Exactly solvable pieces for the spin-2 Heisenberg model on the kagome lattice with fully connected hexagons, J = (1, 1, 1)

Spins 2 sit on the infinite kagome lattice with fully connected hexagons. Its 2D cell has three sites (A1 to A3), and A2(0,−1) is A2 shifted by (0,−1) cells. Each cell's 15 bonds form three symmetry classes:
class 1, J₁ = 1: A1–A2, A1–A2(0,−1), A1–A3, A1–A3(1,−1), A2–A3, A2–A3(1,0) (making a connected net)
class 2, J₂ = 1: A1–A2(−1,0), A1–A2(1,−1), A1–A3(1,0), A1–A3(0,−1), A2–A3(0,1), A2–A3(1,−1) (second neighbours, making separate nets)
class 3, J₃ = 1: A1–A1(1,0), A2–A2(1,−1), A3–A3(0,1) (diameters of the hexagons, making chains)
H = Σ J Sᵢ·Sⱼ counts each bond once, with ħ = 1. Bound the ground-state energy per site, e.

Decimal bounds are rounded outwards (lower ones down, upper ones up). Gaps and percentages come from the printed numbers.

Let cₖ be the mean of ⟨S·S⟩ over class k. The classes have 2, 2 and 1 bonds per site, so e = 2c₁ + 2c₂ + c₃. An operator inequality on a small piece, averaged over its symmetry copies, constrains c₁, c₂ and c₃ in any state. Minimizing e under such constraints gives a lower bound. A piece's sites are numbered as listed, and a sum of spins shares its letter with its quantum number.

Single bonds allow −6 ≤ c₁, c₂, c₃ ≤ 4, so e ≥ −30, with the optimum c = (−6, −6, −6).

Stars.
(a) On the ten-arm star {A1, A2, A3, A1(1,0), A1(−1,0), A2(−1,0), A2(0,−1), A3(1,0), A3(0,−1), A2(1,−1), A3(1,−1)}, K = S₂+…+S₁₁ and T = S₁+K give S₁·K = (1/2)T(T+1) − (1/2)K(K+1) − 3, with minimum −42 at (K, T) = (20, 18) (next −40 at (19, 17), then −38 at (18, 16)). Its bonds 1–2, 1–3, 1–7, 1–11 (class 1), 1–6, 1–8, 1–9, 1–10 (class 2) and 1–4, 1–5 (class 3) give 4c₁ + 4c₂ + 2c₃ ≥ −42, which the last optimum's −60 violates.
By (a), e = (1/2)(4c₁ + 4c₂ + 2c₃) ≥ −21, now at c = (−4, −9/2, −4).

Simplices.
(b) On the 6-site simplex {A1, A3, A1(−1,0), A2(−1,0), A2(0,−1), A3(0,−1)}, T = S₁+…+S₆ gives (the sum of all pairs' products among S₁, S₂, S₃, S₄, S₅, S₆) = (1/2)T(T+1) − 18, with minimum −18 at T = 0 (next −17 at 1, then −15 at 2). Its six class-1, six class-2 and three class-3 bonds give 6c₁ + 6c₂ + 3c₃ ≥ −18, which the last optimum's −63 violates.
By (b), e = (1/3)(6c₁ + 6c₂ + 3c₃) ≥ −6, now at c = (−3, −2, 4).

Complete multipartite pieces.
(c) On the complete multipartite graph of 1 + 1 + 2 + 2 sites {A2, A2(1,−1), A1, A3(1,0), A1(1,0), A3(1,−1)}, K = S₃+S₄, L = S₅+S₆ and T = S₁+S₂+K+L give S₁·S₂ + S₁·K + S₁·L + S₂·K + S₂·L + K·L = (1/2)T(T+1) − (1/2)L(L+1) − (1/2)K(K+1) − 6, with minimum −26 at (K, L, T) = (4, 4, 0) (next −25 at (4, 4, 1)). Its six class-1, four class-2 and three class-3 bonds give 6c₁ + 4c₂ + 3c₃ ≥ −26, which the last optimum's −14 satisfies.
They gain nothing, as c = (−3, −2, 4) still satisfies all 19 inequalities kept for these pieces. The others aren't listed here.

Pieces with weighted inner bonds gain nothing, as c = (−9/4, −51/20, 18/5) has the same energy and satisfies the earlier ones and all 2246 inequalities kept for these pieces, which aren't listed here.

Trial states give upper bounds.
Point the spins in a plane, with A1 at 0°, A2 at 90°, A3 at 180°, and turn them by 0° and 270° per cell along the two axes. Then c₁ = (8/3)cos 90° + (4/3)cos 180°, c₂ = (2/3)cos 0° + (4/3)cos 90° + 2cos 180° and c₃ = (4/3)cos 0° + (8/3)cos 90°, so e ≤ −4.
Or isolate the square pyramid {A1, A2, A2(0,−1), A3, A3(1,−1)}, repeated by (1,0) and (1,−2), and leave the other spin unpolarized. Rotation-averaged ground states make all other bonds vanish. On {A1, A2, A2(0,−1), A3, A3(1,−1)}, K = S₂+S₃, L = S₄+S₅ and T = S₁+K+L give S₁·K + S₁·L + K·L = (1/2)T(T+1) − (1/2)L(L+1) − (1/2)K(K+1) − 3, with minimum −23 at (K, L, T) = (4, 4, 0). So e ≤ (−23)/6 = −23/6 < −3.8333.

Each row keeps the pieces above it, except in the last column. Gaps run from the exact fractions above to the −4 of the coplanar state, relative to its magnitude.
pieces added | inequalities kept for these pieces (the strongest for each left side) | e ≥ | gap | e ≥ from these and single bonds
single bonds | 6 | −30.0000 | 650% | −30.0000
stars | 21 | −21.0000 | 425% | −21.0000
simplices | 7 | −6.0000 | 50% | −6.0000
complete multipartite pieces | 19 | −6.0000 | 50% | −12.6667
pieces with weighted inner bonds | 2246 | −6.0000 | 50% | −6.0000
The last column also rests on:
  26c₁ + 26c₂ + 13c₃ ≥ −78, from weights 5 (3–4, 3–5, 3–6, 4–5, 4–6, 5–6), 4 (1–3, 1–4, 1–5, 1–6, 2–3, 2–4, 2–5, 2–6) and 3 (1–2) on the 6-site simplex {A1, A2, A1(1,0), A3(1,0), A2(1,−1), A3(1,−1)}
  for complete multipartite pieces, e = (2/3)c₂ + (1/3)(6c₁ + 4c₂ + 3c₃) ≥ −4 − 26/3 = −38/3
  for pieces with weighted inner bonds, e = (1/13)(26c₁ + 26c₂ + 13c₃) ≥ −6
Of the inequalities kept in all rows together, 2289 aren't printed above, as no bound in the table needs them.

So −6.0000 ≤ e ≤ −4.0000.

Varying J₃ alone also uses:
  5c₁ + 5c₂ + 8c₃ ≥ −42, from weights 3 (1–2, 1–3, 1–4, 1–5) and 2 (3–4, 3–5, 4–5) on the 5-site piece {A1, A1(−1,0), A2, A1(1,0), A2(1,−1)}
  26c₁ + 18c₂ + 9c₃ ≥ −72, from weights 5 (1–2) and 3 (1–3, 1–4, 1–5, 1–6, 1–7, 2–3, 2–4, 2–5, 2–6, 2–7, 4–5, 4–6, 4–7, 5–6, 5–7, 6–7) on the 7-site piece {A1, A2, A3, A1(1,0), A3(1,0), A2(1,−1), A3(1,−1)}
  20c₁ + 12c₂ ≥ −78, from weights 3 (1–2, 1–3, 1–4, 1–5, 1–6, 1–7, 1–8, 1–9) and 2 (2–3, 4–5, 6–7, 8–9) on the four-triangle windmill {A1, A2, A3(1,0), A3, A2(−1,0), A2(0,−1), A3(0,−1), A2(1,−1), A3(1,−1)}
  12c₁ + 20c₂ ≥ −78, from weights 3 (1–2, 1–3, 1–4, 1–5, 1–6, 1–7, 1–8, 1–9) and 2 (2–3, 4–5, 6–7, 8–9) on the four-triangle windmill {A1, A2, A3(1,−1), A3, A2(0,−1), A2(−1,0), A3(0,−1), A3(1,0), A2(1,−1)}
The bound is then a broken line:
J₃ | optimal c | e ≥
0 to 9/19 | (−39/16, −39/16, 47/12) | −39/4 + (47/12)J₃
9/19 to 1 | (−9/4, −51/20, 18/5) | −48/5 + (18/5)J₃
1 to 2 | (49/33, −67/33, −54/11) | −12/11 − (54/11)J₃